A spin glass with local fields on the simple cubic lattice, repeating every 27 sites

The infinite simple cubic lattice consists of the integer points (x, y, z), with metric R² = x² + y² + z². Spins σ = ±1 have H = −Σ J σσ′ − Σ η σ, with bonds on the pairs at R² = 1. The couplings have periods (3,0,0), (0,3,0) and (0,0,3). A cell's sites are a (0,0,0), b (1,0,0), c (2,0,0), d (0,1,0), e (1,1,0), f (2,1,0), g (0,2,0), h (1,2,0), i (2,2,0), j (0,0,1), k (1,0,1), l (2,0,1), m (0,1,1), n (1,1,1), o (2,1,1), p (0,2,1), q (1,2,1), r (2,2,1), s (0,0,2), t (1,0,2), u (2,0,2), v (0,1,2), w (1,1,2), x (2,1,2), y (0,2,2), z (1,2,2), A (2,2,2). Two letters name a bond, which may cross into the next cell. Unless listed, J = 1 and η = 0.

Sample 1: J = −1 on bk, cu, ef, gi, hz, ir, iA, jk, jm, kl, lo, lu, ox, rA, vx, xA, yA; η = −1 on w; η = 1 on c, r; η = −2 on a, h, l, z; η = 2 on i.
Sample 2: J = −1 on ac, cl, hi, iA, lo, mp, tw, ux, zA; η = −1 on k; η = 1 on f, l, o, u; η = −2 on c, g, t; η = 2 on n.
Sample 3: J = −1 on bc, cu, pq, ux, vw, vx, wz; η = −1 on f, j, o; η = 1 on g, l, u, y; η = −2 on v; η = 2 on d, h, m.
Sample 4: J = −1 on ac, as, be, fi, hi, js, kl, lr, mn, or, ox, py, tz; η = −1 on l, r; η = 1 on z; η = −2 on a, m; η = 2 on f, g, q, y.

Bound each sample's ground-state energy per cell, E₀, over all configurations of the infinite lattice.

Per cell, E = −S + 2W, where S is the sum of the strengths |J| and |η|, and W is that sum over the broken (positive) terms. A loop with a negative product of J, or a path [a…b] with a negative product of J and its two end fields, must break one of these terms. If such loops and paths are weighted so that those through each term add to at most its strength, their total weight is at most W. Those tried here repeat no letter, paths have at most 6 terms, and loops must close in the infinite lattice.

Sample 1 has S = 94. Its shortest candidates have 3 terms ([ac], [cl], [hi], [hz], [ir], [lr]), and the best weights give W ≥ 4. Breaking hi, hz, c, r in every cell (a single letter is a field) would pay for these, but gives admj no break. Allowing up to 4, 5, 6 terms (50, 127, 759 candidates) gives 139/9, 69/4, 18.
The certificate puts weight 1 on [hz], [hi], [agpr]; 1/2 on [ac], [cl], admj, benk, bhqk, bcut, bcfe, cfxu, cirl, dfxv, dfig, efon, firo, giAy, jmvs, jkqp, jlus, noxw, orAx, qrAz, suxv, wxAz, [aci], [iAyz], [lktz], [lknw], admolj, jktsyp, lrqztu, [lomvw]. So E₀ ≥ −94 + 2·18 = −58.
Setting σ = +1 only on c, f, i, k, x breaks ac, bc, cl, df, fo, hi, hz, jm, kn, kq, kt, lo, lu, rA, ux, wx, yA, r, so W = 18 and E₀ = −58. The shortest loops and paths proved 22% of W.

Sample 2 has S = 94. Its shortest candidates have 3 terms ([cf], [cu], [kl], [kn], [lo], [tu]), and the best weights give W ≥ 4. Breaking cf, kn, l, u in every cell would pay for these, but gives acus no break. Allowing up to 4, 5 terms (56, 152 candidates) gives 59/4, 15.
The certificate puts weight 1 on [tu], acfd, bewt, bclk, giAy, hirq, jlom, mpyv, suxv, wxAz, [cul], [cif], [kqn], [nkt], [gpro]. So E₀ ≥ −94 + 2·15 = −64.
Setting σ = −1 on the whole cell breaks ac, cl, hi, iA, lo, mp, tw, ux, zA, f, l, n, o, u, so W = 15 and E₀ = −64. The shortest loops and paths proved 27% of W.

Sample 3 has S = 96. Its shortest candidates have 3 terms ([df], [dv], [jl], [jm], [lo], [mo], [mv], [vy]), and the best weights give W ≥ 5. Breaking df, j, o, v in every cell would pay for these, but gives acus no break. Allowing up to 4 terms (62 candidates) gives 12.
The certificate puts weight 1 on [dv], [df], [jl], [mv], [mo], bclk, ciAu, ehzw, loxu, pqzy, stwv, vxAy. So E₀ ≥ −96 + 2·12 = −72.
Setting σ = +1 on the whole cell breaks bc, cu, pq, ux, vw, vx, wz, f, j, o, v, so W = 12 and E₀ = −72. The shortest loops and paths proved 42% of W.

Sample 4 has S = 96. Its shortest candidates have 3 terms ([ag], [lr], [qr]), and the best weights give W ≥ 2. Breaking ag, r in every cell would pay for these, but gives advs no break. Allowing up to 4, 5 terms (66, 166 candidates) gives 52/3, 18.
The certificate puts weight 1 on agys, acfd, bewt, bclk, denm, fiAx, jmvs, jlrp, loxu, norq, pqzy, tuAz, [fom], [gpm], [rAy], [ajkq], [abhz], [gihq]. So E₀ ≥ −96 + 2·18 = −60.
Setting σ = −1 only on a, j, l, m, o, p breaks ab, ad, ag, be, cl, dm, fi, fo, gp, hi, jk, lu, mv, no, pq, pr, tz, r, so W = 18 and E₀ = −60. The shortest loops and paths proved 11% of W. A ground state can break terms with spare strength only at zero density, and here these are ci, cu, dg, dv, ef, eh, gh, ir, kn, kt, nw, st, su, vw, vx, vy, wx, wz, f, l, y.

All this took 2 s.